Enclosing the natural occupation numbers of triplet BP

BP has a bond of 1.74 Å, with z pointing from B to P. Ĥ is the Coulomb Hamiltonian of 8 electrons (12 more are frozen) in 8 orbitals: 5σ² 6σ² 2π³ 7σ¹ of Hartree–Fock (ROHF) in cc-pVTZ, and the 3 virtual combinations closest to the STO-3G space. Its rounded integrals define a finite-basis problem, not the continuum one. Energies are in mEh, with totals counted from E(ROHF) = −365.308 Eh. The spin-averaged Fock levels are 5σ −816 (65% on P), 6σ −479 (75% on P), 2π −337/−194, 7σ −193 (92% on B), 3π 202/217 and 8σ 594 (53% on P). Percentages are uncertified weights of orbitals on atoms and, below, of vectors in excitations i → a of the ROHF determinant (only the largest are listed).

ψ is the lowest of 592 ³B₂ states (in C₂v), and n₁ ≥ … ≥ n₈ are the eigenvalues of its spin-summed one-electron density matrix. Given sharp floors L under its energy and β under the next level, bound them from the energies E and occupations of trial states φ: configuration interaction truncated by excitation rank. Bounds are rounded outwards. Widths are taken from the printed bounds; other table entries, intermediate steps and diagnostics use unrounded values.

As an exception, sums of occupations come from their rounded bounds. The margin (±) from Weyl's inequality is rounded up.

The second ³B₂ level (67% 6σ → 7σ), rounded down, is β = 116. A verified Cholesky factorization of Ĥ − β plus a rank-one term proves that only ψ lies below it (this step needs the whole matrix, and is not timed below). A converged Temple bound gives L ≈ −65.913. By Eckart, the angle between φ and ψ has sin²θ ≤ (E − L)/(β − L). Half of any orbital's occupation is a probability, sin²α, and no measurement separates two states by more than their angle, so α moves by at most θ. By min–max this holds for each n_k.

CISD lies 3.9123 above L, so θ ≤ arcsin √(3.9123/181.913) ≈ 0.1472. Its n₆ = 0.0557 has α = 0.1676, so ψ's lies between 2 sin²(0.1676 − θ) and 2 sin²(0.1676 + θ), in [0.0008, 0.1918]. Its n₃ = 1.9493 has α = 1.4109, so ψ's lies between 2 sin²(1.4109 − θ) and 2 sin²(1.4109 + θ), in [1.817, 2]. Weyl's inequality with the trace distance gives only n₆ = 0.0557 ± 0.294, which does not even prove it positive. The last column divides by the uncertified true n₆ = 0.0673.
φ | dimension | ms to find φ | E − L | θ ≤ | true θ (uncertified) | n₃ of φ | of ψ | n₆ of φ | of ψ | width/n₆
ROHF | 1 | <0.1 | 65.9 | 0.646 | 0.28 | 2 | [1.275, 2] | 0 | [0, 0.725] | 11
CIS | 14 | 0.4 | 62.7 | 0.628 | 0.26 | 1.9945 | [1.209, 2] | 0.0055 | [0, 0.791] | 12
CISD | 91 | 1 | 3.91 | 0.148 | 0.052 | 1.9493 | [1.817, 2] | 0.0557 | [0.0008, 0.1918] | 2.8
CISDT | 288 | 7 | 1.83 | 0.101 | 0.033 | 1.9427 | [1.857, 1.991] | 0.0628 | [0.012, 0.152] | 2.1
CISDTQ | 502 | 26 | 0.0957 | 0.0230 | 0.0064 | 1.9387 | [1.921, 1.954] | 0.0669 | [0.051, 0.085] | 0.51
CISDTQ5 | 582 | 35 | 0.000468 | 0.00161 | 0.00037 | 1.9383 | [1.9371, 1.9394] | 0.0673 | [0.0661, 0.0685] | 0.036

With CISDTQ5's θ ≤ 0.00161:
occupation | φ's natural orbital | in φ | α | in ψ
n₁ | 84% 5σ | 1.9899 | 1.4997 | [1.98943, 1.99035]
n₂ | 83% 6σ | 1.9604 | 1.4297 | [1.9595, 1.9614]
n₃ | 100% 2π | 1.9383 | 1.3942 | [1.9371, 1.9394]
n₄ | 100% 7σ | 1.0024 | 0.7866 | [0.9991, 1.0057]
n₅ | 100% 2π | 0.9855 | 0.7781 | [0.9822, 0.9887]
n₆ | 100% 3π | 0.0673 | 0.1845 | [0.0661, 0.0685]
n₇ | 100% 3π | 0.0347 | 0.1322 | [0.0339, 0.0356]
n₈ | 100% 8σ | 0.0215 | 0.1039 | [0.0208, 0.0222]

The weak occupations, from n₆ on, add up to [0.1208, 0.1263], while 8 less the others gives [0.114, 0.133]. Between 0.02 and 1.98, a common rule for choosing active orbitals, lie n₂ to n₈, and provably no others. Lowering L by 0.1 would widen n₆ to [0.051, 0.086], by 1 to [0.024, 0.131] and by 10 to [0, 0.325].

Varying B–P, with new orbitals, CISDTQ5 gives:
B–P | E − L | β − L | θ ≤ | n₃ of φ | of ψ | n₆ of φ | of ψ
1.50 Å | 0.000517 | 210 | 0.00157 | 1.9542 (2π) | [1.9532, 1.9552] | 0.0497 (3π) | [0.0487, 0.0508]
1.74 Å | 0.000468 | 182 | 0.00161 | 1.9383 (2π) | [1.9371, 1.9394] | 0.0673 (3π) | [0.0661, 0.0685]
2.00 Å | 0.000672 | 144 | 0.00217 | 1.9200 (2π) | [1.9182, 1.9217] | 0.0891 (3π) | [0.0873, 0.0910]
2.30 Å | 0.000791 | 106 | 0.00274 | 1.9025 (2π) | [1.9001, 1.9049] | 0.1137 (3π) | [0.1112, 0.1163]
2.80 Å | 0.000383 | 57 | 0.00261 | 1.8438 (2π) | [1.8410, 1.8467] | 0.1787 (3π) | [0.1757, 0.1817]

So n₆ rises at each step from 1.50 Å to 2.80 Å.